Two bosons and an impurity in a one-dimensional trap

Two identical bosons A of mass 2 and an atom B of mass 1 move on a continuous line, each in a harmonic trap with ħ = ω = 1. Pairs repel by gδ(x − x′), with g(AA) = 3 and g(AB) = 1. E is the lowest level of odd parity of the internal motion, without the centre of mass's ½.

Bounds are rounded outwards (lower ones down, upper ones up). Gaps come from the printed numbers.

In mass-scaled coordinates this is a plane oscillator, where a pair of reduced mass μ makes a δ line of strength γ = g√μ: 3√1 = 3.0000 for AA and 1√(2/3) = 0.81650 for AB. Each ordering fills a wedge of angle φ, with cos²φ = 1 × (2/3)/2² = 1/6 (65.905°) for AAB and cos²φ = (2/3) × (2/3)/1² = 4/9 (48.190°) for ABA. Free levels are 2, 4, 4, 6, 6, 6, 8, 8, …, and hard cores on all three pairs give 1 + 180°/65.905° in AAB, so 2 ≤ E ≤ 3.732.

In the free state with (1, 0) quanta along and across AA, √π V = 3.0000 + 2 × 0.81650 × 1/6 ≈ 3.272, so first order estimates 2 + 3.272/√π = 3.846, beyond even the hard-core value.

Weinstein weakens each line by letting it act on only n Hermite modes. With G their free resolvent, each negative eigenvalue of 1/γ + G(ε) is a level lifted above ε. Take ε = 2.87 and the mode x exp(−x²/2), which leaves 1.37 for the motion across. On one line G = Γ(−0.435)/2Γ(0.065) = −0.12178. Between lines whose directions differ by θ, √π G = Σⱼ C(2j, j) 4⁻ʲ cos²ʲ⁻¹θ (cos²θ − 2j sin²θ)/(2j + 2 − ε):
AA and AB, θ = 65.905°: √(1/6) × [−1/0.87 − (3/4)/1.13 − (19/96)/3.13 − (145/3456)/5.13 − 0.00823/7.13 + …], so the whole series gives G = −0.43438
AB and the other AB, θ = 180° − 48.190°: −√(4/9) × [−1/0.87 − (1/3)/1.13 − (8/27)/3.13 − (130/729)/5.13 − (70/729)/7.13 + …], so G = 0.60045.
On AA and the normalized sum of the AB modes (whose coupling to AA gains √2), 1/γ + G = [[0.33333 − 0.12178, −0.61431], [−0.61431, 1.22474 − 0.12178 + 0.60045]], with eigenvalues −0.0088 and 1.92. Of one free level under 2.87, none can stay, so E ≥ 2.87. At 2.92, [[0.260, −0.604], [−0.604, 1.735]] lifts zero of one, too few.

Rayleigh–Ritz with polynomials in each wedge's polar coordinates gives upper bounds. Gaps are relative to the shift from 2, about 0.891.
n | trial functions | lower | upper | gap | time
1 | 4 | 2.87 | 3.11 | 27% | 80 ms
2 | 12 | 2.8899 | 2.8931 | 0.36% | 90 ms
4 | 40 | 2.89107 | 2.89126 | 0.021% | 0.11 s
8 | 84 | 2.891224 | 2.891250 | 0.0029% | 0.15 s
16 | 180 | 2.8912454 | 2.8912497 | 0.00048% | 0.26 s
32 | 288 | 2.89124889 | 2.89124960 | 8.0×10⁻⁵% | 0.60 s
So 2.89124889 ≤ E ≤ 2.89124960. Eight modes give 2.108 without AA (whose trial ⟨V⟩ is 0.287) and 2.688 without AB (whose trial ⟨V⟩ is 0.137).

The same methods enclose the other low levels of this symmetry.
level | free | bounds (lower at n = 8) | all cores hard
second | 4 | [4.812038, 4.812124] | 3 + 180°/65.905° ≈ 5.731 in AAB
third | 4 | [5.039613, 5.039614] | 1 + 360°/65.905° ≈ 6.462 in AAB
fourth | 6 | [6.74086, 6.74103] | 5 + 180°/65.905° ≈ 7.731 in AAB
fifth | 6 | [6.810436, 6.810473] | 3 + 360°/65.905° ≈ 8.462 in AAB
sixth | 6 | [6.982016, 6.982020] | 1 + 360°/48.190° ≈ 8.470 in ABA

Scaling all couplings:
g(AA), g(AB) | lower at n = 16 | upper
0.3, 0.1 | 2.1677046 | 2.1677047
1.5, 0.5 | 2.6044405 | 2.6044419
6, 2 | 3.1727431 | 3.1727516
30, 10 | 3.582774 | 3.582789